Energy bounds for the spin-1 XX chain with bonds from the substitution A → AB, B → ABBB

An infinite chain has spins Sₙ of length 1 (ħ = 1). A bond of type A adds 0.75 (SˣₙSˣₙ₊₁ + SʸₙSʸₙ₊₁) to H, and one of type B adds SˣₙSˣₙ₊₁ + SʸₙSʸₙ₊₁. The letters are those of the infinite word that A → AB, B → ABBB generates. Bound the ground-state energy per site, e.

Bounds are rounded outwards (lower ones down, upper ones up). Gaps come from the printed bounds.

The word begins ABABBBABABBBABBBABBBABAB. The letter counts transform by [[1, 1], [1, 3]], with leading eigenvalue 2 + √2, so A and B have frequencies (2 − √2)/2 and √2/2. Counting longer words in the substituted ones gives theirs likewise. Share each term equally among the windows of three spins that hold it. H is the sum of the windows' operators, so e is at least the mean of their lowest levels.

bonds | frequency | operator | lowest level
AB | (2 − √2)/2 | 0.375 (Sˣ₁Sˣ₂ + Sʸ₁Sʸ₂) + 0.5 (Sˣ₂Sˣ₃ + Sʸ₂Sʸ₃) | −1.0729
BA | (2 − √2)/2 | 0.5 (Sˣ₁Sˣ₂ + Sʸ₁Sʸ₂) + 0.375 (Sˣ₂Sˣ₃ + Sʸ₂Sʸ₃) | −1.0729
BB | −1 + √2 | 0.5 (Sˣ₁Sˣ₂ + Sʸ₁Sʸ₂) + 0.5 (Sˣ₂Sˣ₃ + Sʸ₂Sʸ₃) | −√6/2 ≈ −1.2247

So e ≥ −1.1358.

On four spins equal shares give −1.1057. Shares may depend on the word, if they still add up along the chain. These optimized and rounded ones do better:

bonds | frequency | operator | lowest level
ABA | (3 − 2√2)/2 | 0.3 (Sˣ₁Sˣ₂ + Sʸ₁Sʸ₂) + 0.8 (Sˣ₂Sˣ₃ + Sʸ₂Sʸ₃) + 0.25 (Sˣ₃Sˣ₄ + Sʸ₃Sʸ₄) | −1.59482
ABB | (−1 + √2)/2 | 0.3 (Sˣ₁Sˣ₂ + Sʸ₁Sʸ₂) + 0.6 (Sˣ₂Sˣ₃ + Sʸ₂Sʸ₃) + 0.3 (Sˣ₃Sˣ₄ + Sʸ₃Sʸ₄) | −1.41167
BAB | (2 − √2)/2 | 0.1 (Sˣ₁Sˣ₂ + Sʸ₁Sʸ₂) + 0.2 (Sˣ₂Sˣ₃ + Sʸ₂Sʸ₃) + 0.1 (Sˣ₃Sˣ₄ + Sʸ₃Sʸ₄) | −0.47056
BBA | (−1 + √2)/2 | 0.3 (Sˣ₁Sˣ₂ + Sʸ₁Sʸ₂) + 0.6 (Sˣ₂Sˣ₃ + Sʸ₂Sʸ₃) + 0.25 (Sˣ₃Sˣ₄ + Sʸ₃Sʸ₄) | −1.35330
BBB | (−1 + √2)/2 | 0.3 (Sˣ₁Sˣ₂ + Sʸ₁Sʸ₂) + 0.4 (Sˣ₂Sˣ₃ + Sʸ₂Sʸ₃) + 0.3 (Sˣ₃Sˣ₄ + Sʸ₃Sʸ₄) | −1.18157

So e ≥ −1.0920.

On five spins equal shares give −1.0860. These optimized and rounded ones do better:

bonds | frequency | operator | lowest level
ABAB | (3 − 2√2)/2 | 0.1 (Sˣ₁Sˣ₂ + Sʸ₁Sʸ₂) + 0.4 (Sˣ₂Sˣ₃ + Sʸ₂Sʸ₃) + 0.2 (Sˣ₃Sˣ₄ + Sʸ₃Sʸ₄) + 0.1 (Sˣ₄Sˣ₅ + Sʸ₄Sʸ₅) | −0.9311
ABBB | (−1 + √2)/2 | 0.1 (Sˣ₁Sˣ₂ + Sʸ₁Sʸ₂) + 0.4 (Sˣ₂Sˣ₃ + Sʸ₂Sʸ₃) + 0.4 (Sˣ₃Sˣ₄ + Sʸ₃Sʸ₄) + 0.2 (Sˣ₄Sˣ₅ + Sʸ₄Sʸ₅) | −1.2706
BABA | (3 − 2√2)/2 | 0.1 (Sˣ₁Sˣ₂ + Sʸ₁Sʸ₂) + 0.3 (Sˣ₂Sˣ₃ + Sʸ₂Sʸ₃) + 0.4 (Sˣ₃Sˣ₄ + Sʸ₃Sʸ₄) + 0.15 (Sˣ₄Sˣ₅ + Sʸ₄Sʸ₅) | −1.0971
BABB | (−1 + √2)/2 | 0.1 (Sˣ₁Sˣ₂ + Sʸ₁Sʸ₂) + 0.3 (Sˣ₂Sˣ₃ + Sʸ₂Sʸ₃) + 0.3 (Sˣ₃Sˣ₄ + Sʸ₃Sʸ₄) + 0.1 (Sˣ₄Sˣ₅ + Sʸ₄Sʸ₅) | −0.9233
BBAB | (−1 + √2)/2 | 0.1 (Sˣ₁Sˣ₂ + Sʸ₁Sʸ₂) + 0.3 (Sˣ₂Sˣ₃ + Sʸ₂Sʸ₃) + 0.2 (Sˣ₃Sˣ₄ + Sʸ₃Sʸ₄) + 0.1 (Sˣ₄Sˣ₅ + Sʸ₄Sʸ₅) | −0.8101
BBBA | (−1 + √2)/2 | 0.2 (Sˣ₁Sˣ₂ + Sʸ₁Sʸ₂) + 0.4 (Sˣ₂Sˣ₃ + Sʸ₂Sʸ₃) + 0.4 (Sˣ₃Sˣ₄ + Sʸ₃Sʸ₄) + 0.15 (Sˣ₄Sˣ₅ + Sʸ₄Sʸ₅) | −1.3276

So e ≥ −1.0711.

From above, cut the chain into blocks in symmetrized ground states, so that cut bonds average to zero. For example, open blocks have ground energies −1.061 for A, −1.414 for B, −2.954 for ABA, −3.263 for ABB, −3.318 for BAB and −3.575 for BBB. Optimized cuts give e ≤ −0.707 for blocks of up to 2 spins, −0.867 for 4, −0.917 for 6, −0.948 for 8 and −0.970 for 10. With up to six, the main blocks are BBBAB (44% of the spins), BABBB (44%) and BBB (12%). After 5 substitutions A and B become blocks of 232 and 560 spins that tile the chain with the frequencies of A and B. On them, matrix-product states of bond dimension 16 have energies of at most −239.35 and −579.15, so the mean energy over the mean length gives e ≤ −1.033.

In the optimized lower bounds below, each window may pass to the next any operator on their common spins, which can beat the shares printed above. A gap is the distance to −1.033, as a fraction of |e| ≈ 1.033.

spins | words | equal shares | gap | optimized | gap | time
3 | 3 | −1.1358 | 10% | −1.127 | 9.1% | 0.3 s
4 | 5 | −1.1057 | 7.0% | −1.088 | 5.3% | 0.8 s
5 | 6 | −1.0860 | 5.1% | −1.068 | 3.4% | 9 s

Hence −1.068 ≤ e ≤ −1.033. The lower bound comes from the optimized windows of five spins in this table, by a separate certificate that is not printed.